Band minimum with anisotropic spin–orbit coupling, in a rectangular lattice with plane group pm

A spin-½ particle in the infinite plane has H = p² + 0.3 p₁σy − 0.15 p₂σx + V, where p₁ and p₂ are the components of −i∇ along ∇x and across it (on the side of ∇y), and

V = 0.1 C₁ − 0.1 C₂ − 0.1 C₃
C₁ = cos y
C₂ = sin y
C₃ = cos x cos y

The coordinates are the phases bᵢ·r of the cell's reciprocal basis, so ∇² = ∂x² + 0.5∂y², with energies in units of ħ²b₁²/2m. Reciprocal vectors G = (h, j) have integer entries, and |G|² = h² + 0.5j². Bound its least energy E₁ over all Bloch vectors.

Bounds are rounded outwards (lower ones down, upper ones up), and squared distances are rounded up. Percentages come from the printed numbers.

Term by term V ≥ −(0.1×1 + 0.1×1 + 0.1×1) = −0.3, and subdividing the cell proves V ≥ v = −0.224. First bound E₀, the least energy of p² + V, whose eigenfunction is positive and so fully symmetric.

function | t = p² | mean square
f₁ = 1 | 0 | 1
f₂ = cos y | 0.5 | 1/2
f₃ = sin y | 0.5 | 1/2
f₄ = cos x | 1 | 1/2
f₅ = cos x cos y | 1.5 | 1/4
f₆ = cos 2y | 2 | 1/2
f₇ = sin 2y | 2 | 1/2
f₈ = cos x cos 2y | 3 | 1/4

C₁f₁ = f₂
C₂f₁ = f₃
C₃f₁ = f₅
Vf₁ = 0.1 f₂ − 0.1 f₃ − 0.1 f₅
C₁f₂ = (1/2) f₁ + (1/2) f₆
C₂f₂ = (1/2) f₇
C₃f₂ = (1/2) f₄ + (1/2) f₈
Vf₂ = 0.05 f₁ − 0.05 f₄ + 0.05 f₆ − 0.05 f₇ − 0.05 f₈

Orthogonal to f₁ and f₂, p² + V ≥ t + v ≥ 0.5 − 0.224 = 0.276. So E = −0.028 is a lower bound if the Schur complement of p² + V − E on f₁ and f₂ is nonnegative. Each other function lowers that by at most the product of its couplings over t + v − E, which leaves [[a, b], [b, c]], with
a = 0.028 − 0.005/0.304 − 0.0025/1.304 ≥ 0.0096
c = 0.264 − 0.00125/0.804 − 0.0025/1.804 − 0.000625/2.804 ≥ 0.2608
b = 0.05
As a > 0 and ac ≥ b², E₀ ≥ −0.028. From above, f₁ + u f₂ has energy (0.1 u + 0.25 u²)/(1 + 0.5 u²), and u = −0.2 gives E₀ ≤ −0.009. More functions give −0.02104 ≤ E₀ ≤ −0.02103.

Without V the least energy is min [p² − 0.3 |p|] = −0.0225, so E₁ ≥ −0.2465. Multiplying the minimizing spinor plane wave by that eigenfunction gives E₁ ≤ E₀ − 0.0225 ≤ −0.0435. Completing squares, H = (p₁ + 0.15σy)² + (p₂ − 0.075σx)² − 0.028125 + V. A gauge field, even a matrix one, can't bring the kinetic energy below that of the spinor's modulus, so this diamagnetic inequality gives E₁ ≥ E₀ − 0.028125 ≥ −0.0492. Or give a share s of p² to the spin terms and the rest to V, and add the two parts' least energies. These rows include the best of s = 0.1, 0.2, …, 0.9:

s | spin part ≥ | lattice part ≥ | E₁ ≥
0.3 | −0.0750 | −0.0293 | −0.1043
0.5 | −0.0450 | −0.0392 | −0.0842
0.7 | −0.0322 | −0.0577 | −0.0899

V's symmetries, with the spin turned to match, and time reversal leave 1/4 of the zone, a quadrilateral with corners Γ = (0, 0), Y = (0, 1/2), X = (1/2, 0) and S = (1/2, 1/2). Keep 86 spinor waves, and use H ≥ p² − 0.3 |p| − 0.224 on the rest, with |p| ≥ |G| − max |k|, in a Schur complement at energy 0.4, to get a lower matrix. Cut the domain into cells, and let μ be the lower matrix's least eigenvalue at k, which is at most the lowest band there. For any point c, μ − |k − c|² is concave in k, so its least value at the corners bounds the whole cell. With rounded entries, eight triangles give E₁ ≥ −0.0447:

corners | μ there | c | squared distance to c | least difference
Γ, Y, (1/4, 1/4) | −0.0220, 0.0295, −0.0124 | (0.09, 0.15) | 0.0194, 0.0694, 0.0306 | −0.0430
Γ, (1/8, 0), (1/8, 1/8) | −0.0220, −0.0437, −0.0389 | (0.12, 0.02) | 0.0146, 0.0003, 0.0056 | −0.0445
(1/8, 0), (3/16, 1/16), (1/8, 1/8) | −0.0437, −0.0415, −0.0389 | (0.14, 0.02) | 0.0005, 0.0032, 0.0058 | −0.0447
(1/8, 0), (1/4, 0), (3/16, 1/16) | −0.0437, −0.0343, −0.0415 | (0.15, 0.01) | 0.0007, 0.0101, 0.0028 | −0.0444
(1/8, 1/8), (1/4, 0), (1/4, 1/4) | −0.0389, −0.0343, −0.0124 | (0.18, 0.07) | 0.0046, 0.0074, 0.0211 | −0.0435
(1/4, 0), X, (1/4, 1/4) | −0.0343, 0.0778, −0.0124 | (0.25, 0.04) | 0.0008, 0.0633, 0.0221 | −0.0351
(1/4, 1/4), Y, S | −0.0124, 0.0295, 0.1401 | (0.18, 0.32) | 0.0074, 0.0486, 0.1186 | −0.0198
(1/4, 1/4), X, S | −0.0124, 0.0778, 0.1401 | (1/4, 1/4) | 0, 0.0938, 0.0938 | −0.0160

Ritz's value at about (0.150, 0), found by the bisection below, gives E₁ ≤ −0.044245. The slack is the distance to the best upper bound, as a share of E₀ − E₁ ≈ 0.0232. Now bisect the worst cell repeatedly, each half keeping its parent's bound if that is better. Here the corner values and distances aren't rounded.

method | E₁ ≥ | slack | time
diamagnetic | −0.0492 | 21% | –
sharing, s = 0.5 | −0.0842 | 172% | –
two triangles | −0.0524 | 35% | 14 ms
eight triangles | −0.044301 | 0.24% | 81 ms
30 triangles | −0.044246 | 0.0043% | 0.3 s

So −0.044246 ≤ E₁ ≤ −0.044245. At Γ the band is at least −0.0220, so the minimum isn't there. The spin terms gain between 1.03 and 1.04 times what they do without V. At other couplings:

spin–orbit terms times | E₀ − E₁ | without V | a near-best k
0.5 | [0.0058, 0.0059] | 0.0056 | (0.07, 0)
1 | [0.0232, 0.0233] | 0.0225 | (0.15, 0)
1.5 | [0.0520, 0.0521] | 0.0506 | (0.22, 0)